He₂³⁺ at a bond length of 1 in a spheroidal cavity and in an electric field: finding a lower bound with a short, complete proof

An electron moves around two fixed nuclei on the z axis: A, of charge 2, at z = −0.5, and B, of charge 2, at z = 0.5. Its distances are a from A and b from B. An electric field of 2.5 is parallel to z. A hard wall confines it to a + b ≤ 2. E is the ground-state energy. In atomic units, without the constant Coulomb energy between A and B,
  H = −∇²/2 + V, with V = −2/a − 2/b + 5z/2.
A large variational calculation gives a computed E, which guides the searches but is not used in the proofs. The task is to prove a lower bound without a basis set, and to find an upper bound.

Use the prolate spheroidal coordinates λ = a + b and μ = a − b, and let p = λ² − μ², so that 1 ≤ λ ≤ 2, −1 ≤ μ ≤ 1 and V = 5λμ/4 − 8λ/p. The lowest state is unique and has no nodes, so it is a function of λ and μ. With Δ = ∇²,
  |∇λ|² = 4(λ² − 1)/p, |∇μ|² = 4(1 − μ²)/p, ∇λ·∇μ = 0, Δλ = 8λ/p, Δμ = −8μ/p.

The local energy of φ = exp(−S) is
  W = Hφ/φ = V + ΔS/2 − |∇S|²/2.
For any state ψ of this form, integration by parts gives ⟨ψ|H − W|ψ⟩ = ∫|∇ψ − ψ∇φ/φ|²/2 ≥ 0, so E ≥ inf W (Barta's inequality). Here S must be finite inside the region. It may have cusps, but no kink across a surface, which would add a delta function to W. To be checked by hand, the proof must be short, so allow at most 35 terms in the numerator of W minus a constant, as one fraction in λ and μ. Limits are for ε → 0⁺. Proved bounds are rounded outwards.

A beam search adds simple terms to S one at a time, within that limit, with constants sized from the variational calculation. At each step it keeps up to three forms of S, judged by their gap to the computed E and the length of the numerator, and in all it tries about 110. The steps below retrace the start of the winning form, and show in hindsight that all but the last fall short of the final bound. Each new term is compared with others that are picked afterwards, from those that do clearly worse, or from the best few of those that are too long for the search.

Start with S = αλ + βμ + γ ln(2 − λ), for which
  W = −2β²(1 − μ²)/p + 4(α − 2)λ/p − 4βμ/p + 5λμ/4 − 4γλ/(p(2 − λ)) − 2γ(λ² − 1)/(p(2 − λ)²) − 2(α − γ/(2 − λ))²(λ² − 1)/p.
A search over simple configurations finds a few that bound inf W from above.
  At λ = 1 + ε, μ = 1 (at B), εW tends to C₁ = 2α − 2β − 2γ − 4, which must not be negative.
  At λ = 1.4, μ = −1 (on the axis, 0.20 from A), W is W₁ = −2α² + 20αγ/3 − 50γ²/9 + 35α/6 + 25β/6 − 275γ/18 − 161/12.
  At λ = 1.8, μ = −1 (on the axis, 0.40 from A), W is W₂ = −2α² + 20αγ − 50γ² + 45α/14 + 25β/14 − 925γ/14 − 243/28.
So inf W ≤ 9W₁/10 + W₂/10 + 55C₁/28 = −2α² + 8αγ − 10γ² + 19α/2 − 170γ/7 − 104/5 = −47247/7840 − (8α − 16γ − 19)²/32 − (28γ + 37)²/392. Whatever the coefficients, that is at most −6.

Some candidates for a term δf, with all the coefficients optimized (computed):
  f | terms in the numerator | best δ | inf W
  ln(3 + μ) | 30 | 4.8 | −3.3
  μ²/(3 + λ) | 39 | −1.1 | −3.0
  λ³ | 21 | −0.049 | −6.7
  μ² | 21 | −0.27 | −2.9
  λμ² | 24 | −0.30 | −3.2
  μ³ | 24 | no gain (meaning under about 1% of what is left to gain)
Another candidate within the limit, ln(3 − μ), does better at this step. But the winning form has f = μ², for which Δf = 8(1 − 3μ²)/p, so that S = αλ + βμ + γ ln(2 − λ) + δμ².
The winning form has two more terms, λμ and μ³, which raise inf W to about −2.41 (computed). But no short proof is found beyond this step, so stop here.
This step's optimum has α ≈ 0.630, β ≈ 0.174, γ ≈ −0.999 and δ ≈ −0.273. To leave room to round the coefficients, aim for E ≥ −3. No short proof of that is found, so settle for E ≥ −3.2. The best bound proved along the way is E ≥ −2.5, with S = 7λ/10 + 6μ/25 − 24 ln(2 − λ)/25 − 9μ²/50 + 4λμ/25 − 2μ³/25, but its proof is not short enough to check by hand.

Round the coefficients to fractions one at a time, optimizing the rest again. Repeat with larger denominators, and keep the shortest proof found. With S = 3λ/5 + μ/5 − ln(2 − λ) − 3μ²/10,
  ∂S/∂λ = 3/5 + 1/(2 − λ) = (11 − 3λ)/(5(2 − λ))
  ∂S/∂μ = 1/5 − 3μ/5
  ΔS = (−0.8(3 − 6λ + 2μ − 9μ²) + 8λ/(2 − λ) + 4(λ² − 1)/(2 − λ)²)/p
Multiply W + 3.2 by D = 100(2 − λ)²(λ² − μ²), which is positive, one part at a time:
  D(V + 3.2) = −3200λ + 4480λ² − 1280μ² − 2080λ³ + 1280λμ² + 320λ⁴ + 500λ³μ − 320λ²μ² − 500λμ³ − 500λ⁴μ + 500λ²μ³ + 125λ⁵μ − 125λ³μ³
  DΔS/2 = −680 + 2240λ − 320μ − 1280λ² + 320λμ + 1440μ² + 240λ³ − 80λ²μ − 1440λμ² + 360λ²μ²
  D|∇S|²/2 = 8(11 − 3λ)²(λ² − 1) + 8(1 − 3μ)²(1 − μ²)(2 − λ)²
    = −936 + 496λ − 192μ + 904λ² + 192λμ + 256μ² − 528λ³ − 48λ²μ − 256λμ² + 192μ³ + 72λ⁴ + 64λ²μ² − 192λμ³ − 288μ⁴ + 48λ²μ³ + 288λμ⁴ − 72λ²μ⁴
  N = D(W + 3.2) = 256 − 1456λ − 128μ + 2296λ² + 128λμ − 96μ² − 1312λ³ − 32λ²μ + 96λμ² − 192μ³ + 248λ⁴ + 500λ³μ − 24λ²μ² − 308λμ³ + 288μ⁴ − 500λ⁴μ + 452λ²μ³ − 288λμ⁴ + 125λ⁵μ − 125λ³μ³ + 72λ²μ⁴
Put λ = 2 − w and μ = 2v − 1, with 0 ≤ v ≤ 1 and 0 ≤ w ≤ 1. Then
  N = wN₁
  N₁ = 80 − 246w − 332vw + 703w² + 5208v²w − 2250vw² − 502w³ − 4688v³w − 1500v²w² + 1500vw³ + 125w⁴ + 1152v⁴w + 1000v³w² − 250vw⁴
    = 80(1 − w)⁴ + 2w(1 − w)³N₂ + w²(1 − w)²N₃ + 2w³(1 − w)N₄ + 4w⁴N₅
  N₂ = 37 − 166v + 2604v² − 2344v³ + 576v⁴ = 1974v²(1 − v) + 37(1 − v)⁵ + 19v + 260v² + 391v⁴ + 37v⁵
  N₃ = 445 − 3246v + 14124v² − 13064v³ + 3456v⁴ = 110(2 − 8v + 7v²)² + 744v²(1 − v) + 1934v²(1 − v²) + 5 + 274v + 1326v²
  N₄ = 243 − 1998v + 6312v² − 6032v³ + 1728v⁴ = 57(2 − 9v + 7v²)² + 1065v³(1 − v) + 15 + 54v + 99v² + 85v³
  N₅ = 40 − 333v + 927v² − 922v³ + 288v⁴ = 41(2 − 9v + 7v²)²/7 + 26(1 − v)(2 − 7v)²/7 + (1 − v)/7 + (1 − v)²(11 + 7v²)/7
In the final forms, every term is a product of squares and of factors that are nonnegative in the allowed ranges, so W ≥ −3.2 everywhere, and E ≥ −3.2.

For an upper bound, try ψ = P, with P equal to (2 − λ) times a polynomial. With the parameters optimized (computed), a constant polynomial gives −1.579.
For one more term in it, 10 candidates are tried. The best, and a few of those that do clearly worse, would give:
  μ²: −1.594
  λ: −2.004
  μ³: −1.656
  λμ: −1.728
Keep λ.
The other nine are tried for the next term, and are listed in the same way:
  μ: −2.168
  λμ: −2.125
  λ²: −2.010
  λ²μ²: −2.018
Keep μ.

Take S = 0 and P = (2 − λ)(6 − 2λ − μ). By the variational principle E ≤ ⟨WP² + |∇P|²/2⟩/⟨P²⟩, where ⟨X⟩ is the mean of X over the allowed region. Here
  W = V + ΔS/2 − |∇S|²/2 = (5λμp − 32λ)/(4p)
  P² = 144 − 240λ − 48μ + 148λ² + 64λμ + 4μ² − 40λ³ − 28λ²μ − 4λμ² + 4λ⁴ + 4λ³μ + λ²μ²
  |∇P|²/2 = −2(96 − 76λ − 20μ − 85λ² + 8λμ + 5μ² + 80λ³ + 20λ²μ − 4λμ² − 16λ⁴ − 8λ³μ)/p
The volume element is proportional to λ² − μ², with μ from −1 to 1 and λ from 1 to 2. Every integrand is then a polynomial.
With the exact means, ⟨P²⟩ = 103/42 and ⟨WP² + |∇P|²/2⟩ ≈ −5.2948, which proves E ≤ −2.159.

Together, −3.2 ≤ E ≤ −2.159, a window of 1.041.